Where are the electrons of Th²¹⁺?

The thorium ion Th²¹⁺ has 69 electrons and a fixed nucleus, with H = Σᵢ(−½∇ᵢ² − 90/rᵢ) + W (continuum, nonrelativistic, atomic units), where W sums 1/rᵢⱼ over 2346 pairs. Let n count the electrons within R of the nucleus. Bound ⟨n⟩ in an exact ground state, of energy E, for R = 0.022, 0.076, 0.2, 0.6 and 1.1 bohr.

Bounds are rounded outwards (lower ones down, upper ones up). The gap and percentages come from the printed numbers.

The Hartree–Fock determinant [Xe] 4f¹⁴ 5d ²D gives E ≤ −24203. So for any number t, a lower bound L on H + tn gives, in the ground state, t⟨n⟩ ≥ L − E ≥ L + 24203. Smearing the 69 electrons to Gaussians of width s lowers their repulsion, and their difference from a screening charge (charges q shaped like exp(−r²/a²)) has a positive Coulomb energy. Dropping that square gives Onsager's inequality W ≥ Σᵢu(rᵢ) − D, with u(r) = maxₛ[Σq erf(r/√(a² + s²))/r − 1/(√(2π)s)] and D = ΣΣqq′/√(π(a² + a′²)). That leaves independent electrons, whose lowest levels we add up. At t = 0, (q, a) = (3.3, 0.022), (13.1, 0.078), (29.9, 0.23), (22.3, 0.5) gives D ≤ 8110.62 (the unrounded sum of self-energies near 197, 878, 1551, 397 and cross terms near 602, 482, 166, 1820, 651, 1367). At a few radii, with one term for each Gaussian and the smeared electron's self-energy last, adding the terms as rounded:

r | best s | u(r) | screened charge 90 − ru
0.01 | 0.012 | 141 + 186 + 146 + 50 − 33 = 490 | 85.1
0.03 | 0.017 | 96 + 177 + 145 + 50 − 23 = 445 | 76.7
0.1 | 0.036 | 33.0 + 117.9 + 136.5 + 49.5 − 11.1 = 325.8 | 57.4
0.3 | 0.085 | 11.0 + 43.7 + 91.3 + 44.4 − 4.7 = 185.7 | 34.3
1 | 0.35 | 3.30 + 13.10 + 29.88 + 21.84 − 1.14 = 66.98 | 23.0

Lower bounds on the filled levels of −½∇² − 90/r + u are 1s² −3574.56, 2s² −636.99, 2p⁶ −618.22, 3s² −174.46, 3p⁶ −164.95, 3d¹⁰ −146.72, 4s² −57.28, 4p⁶ −52.82, 4d¹⁰ −44.38, 4f¹⁴ −32.70, 5s² −24.84, 5p⁶ −22.97, 5d −19.58, so E ≥ −16478.40 − 8110.62 ≥ −24590. That gap, 387 or 1.6% of the upper bound's size, gets divided by t, so t can't be small, while a large t distorts the atom.

The term tn is a barrier of radius R for t > 0, which bounds the count from below, and a well for t < 0, which bounds it from above. The screening is refitted each time. The table has the best t tried from a round series, and, if that gives information, a smaller and a larger one.

R | t | L | count
0.022 | 1000 | −22728 | ≥ 1.4
0.022 | 2000 | −21103 | ≥ 1.5
0.022 | 5000 | −18087 | ≥ 1.2
0.022 | −700 | −26038 | ≤ 2.7
0.022 | −1500 | −27862 | ≤ 2.5
0.022 | −3000 | −31948 | ≤ 2.6
0.076 | 150 | −23148 | ≥ 7.0
0.076 | 300 | −21834 | ≥ 7.8
0.076 | 700 | −19104 | ≥ 7.2
0.076 | −150 | −26169 | ≤ 13.2
0.076 | −300 | −27910 | ≤ 12.4
0.076 | −700 | −33499 | ≤ 13.3
0.2 | 70 | −22727 | ≥ 21.0
0.2 | 150 | −20887 | ≥ 22.1
0.2 | 300 | −18551 | ≥ 18.8
0.2 | −50 | −26056 | ≤ 37.1
0.2 | −100 | −27676 | ≤ 34.8
0.2 | −200 | −31416 | ≤ 36.1
0.6 | 20 | −23414 | ≥ 39.4
0.6 | 50 | −21920 | ≥ 45.6
0.6 | 100 | −20174 | ≥ 40.2
0.6 | −200 | −38004 | ≤ 69.1 (no information)
0.6 | −500 | −58668 | ≤ 68.93
0.6 | −1000 | −93146 | ≤ 68.95
1.1 | 20 | −23280 | ≥ 46.1
1.1 | 50 | −21611 | ≥ 51.8
1.1 | 100 | −19576 | ≥ 46.2
1.1 | −700 | −72876 | ≤ 69.6 (no information)

For the barrier of height 50 and radius 0.6, (q, a) = (2.5, 0.019), (9.4, 0.063), (20.4, 0.16), (36.7, 0.69) gives D ≤ 6430.13 and, per electron, the lower bounds 1s² −3564.01, 2s² −625.87, 2p⁶ −607.41, 3s² −159.38, 3p⁶ −150.33, 3d¹⁰ −133.16, 4s² −33.38, 4p⁶ −29.66, 4d¹⁰ −23.46, 5s² −23.46, 5p⁶ −21.49, 5d¹⁰ −17.21, 4f⁵ −17.20, so H + tn ≥ −15489.84 − 6430.13 ≥ −21920. Hence ⟨n⟩ ≥ (−21920 + 24203)/50 ≥ 45.6. Keeping the screening of t = 0 would give only 38.0.

For the well of depth 500 and radius 0.6, (q, a) = (1.5, 0.016), (4.7, 0.041), (12.4, 0.098), (50.1, 0.29) gives D ≤ 8850.21 and, per electron, the lower bounds 1s² −4062.79, 2s² −1124.32, 2p⁶ −1105.73, 3s² −660.94, 3p⁶ −651.45, 3d¹⁰ −633.31, 4s² −544.91, 4p⁶ −540.33, 4d¹⁰ −531.66, 4f¹⁴ −519.53, 5g⁹ −480.30, so H + tn ≥ −49816.80 − 8850.21 ≥ −58668. Hence ⟨n⟩ ≤ (−58668 + 24203)/(−500) ≤ 68.93.

Taking the best rows, and that the count lies between 0 and 69:

R | subshells with ⟨r⟩ < R | determinant's count | certified count | enclosed charge 90 − ⟨n⟩
0.022 | 1s | 2.0 | 1.5 to 2.5 | 87.5 to 88.5
0.076 | 1s 2s 2p | 9.9 | 7.8 to 12.4 | 77.6 to 82.2
0.2 | 1s 2s 2p 3s 3p 3d | 27.7 | 22.1 to 34.8 | 55.2 to 67.9
0.6 | 1s 2s 2p 3s 3p 3d 4s 4p 4d 4f | 60.0 | 45.6 to 68.93 | 21.07 to 44.4
1.1 | 1s 2s 2p 3s 3p 3d 4s 4p 4d 4f 5s 5p 5d | 68.3 | 51.8 to 69.0 | 21.0 to 38.2

The intervals span 50%, 46%, 46%, 39% and 25% of the determinant's counts. On average at most 17.2 electrons lie beyond 1.1 bohr.